A waveguide of width 4 with one bulge

x | 0 | 3 | 9 | 10 | 16
ceiling | 4 | 3 | 4 | 4 | 4
floor | 0 | −1 | −2 | −1 | 0

Two hard walls run straight between these heights, and level beyond them. Bound the eigenvalues λₙ of −∇² below the continuum.

Bounds are rounded outwards (lower ones down, upper ones up), and all levels with the potential V are rounded down. Gaps and percentages come from the printed numbers.

The continuum's edge is π²/16 = 0.6168503. A cross-section of width w costs at least V = π²/w², so the lowest level of −f″ + Vf is a lower bound. Trial states f(x) times the local transverse ground state instead see W = V + (π²(a² + ab + b²)/3 + (a − b)²/4)/w², where a and b are the floor's and ceiling's slopes. So every level of −f″ + Wf is an upper bound (Born–Huang).

x | w | a, b | Ww²
0 to 3 | 4 | −1/3, −1/3 | 10π²/9 = 10.97
3 to 9 | 4 to 6 | −1/6, 1/6 | 109π²/108 + 1/36 = 9.989
9 to 10 | 6 to 5 | 1, 0 | 4π²/3 + 1/4 = 13.41
10 to 16 | 5 to 4 | 1/6, 0 | 109π²/108 + 1/144 = 9.968

At the energy edge − κ², the solution that decays on the left starts with f′/f = κ. By Sturm, a level lies lower exactly if f has a node or ends with f′/f < −κ. In unit steps, integrate with each step's least V at κ = 0.48, and with its largest W at κ = 0.37. The integration carries unrounded values.

to x | w there | least V | f′/f | largest W | f′/f
1 | 4 | 0.617 | 0.480 | 0.685 | 0.418
2 | 4 | 0.617 | 0.480 | 0.685 | 0.439
3 | 4 | 0.617 | 0.480 | 0.685 | 0.447
4 | 13/3 | 0.526 | 0.420 | 0.624 | 0.410
5 | 14/3 | 0.453 | 0.344 | 0.532 | 0.329
6 | 5 | 0.395 | 0.262 | 0.459 | 0.231
7 | 16/3 | 0.347 | 0.176 | 0.400 | 0.120
8 | 17/3 | 0.307 | 0.080 | 0.351 | −0.013
9 | 6 | 0.274 | −0.034 | 0.311 | −0.195
10 | 5 | 0.274 | −0.156 | 0.536 | −0.173
11 | 29/6 | 0.395 | −0.175 | 0.427 | −0.275
12 | 14/3 | 0.422 | −0.169 | 0.458 | −0.412
13 | 9/2 | 0.453 | −0.124 | 0.492 | −0.678
14 | 13/3 | 0.487 | −0.030 | 0.531 | −1.880
15 | 25/6 | 0.526 | 0.106 | 0.574 | node
16 | 4 | 0.568 | 0.253 | 0.623 | –

The first ends above −0.48 with no node, so no level is below 0.3864. The second has a node, so λ₁ ≤ 0.4800. These and finer steps give these levels, where with V only the first is a bound:

step | levels with V | with W
1 | 0.3952, 0.5664 | 0.4724, 0.61007
1/4 | 0.4124, 0.5804 | 0.4478, 0.5987
1/32 | 0.4180, 0.5844 | 0.4412, 0.5949

Cutting off a lead 1.5 widths down with a Robin wall of coefficient κ leaves a tail that costs at least its threshold minus κ². So λₙ is at least the smaller of that and the cut region's n-th level, which finite elements bound by Lehmann–Goerisch. The same functions, with tails that decay at the rate κ, give upper bounds. Binding is the edge minus the upper bound.

n | κ | lower | upper | binding/edge | gap/binding
1 | 0.4306 | 0.431384 | 0.431385 | 30.1% | 0.00054%
2 | 0.1593 | 0.591459 | 0.591461 | 4.12% | 0.0079%

Neumann cuts at x = 0 and 16 leave level 3 at or above 0.6932, so exactly two levels lie below the edge. Of the binding energies of the first two, in steps of 1/32, V gives 107% and 128%, and W gives 95% and 86%.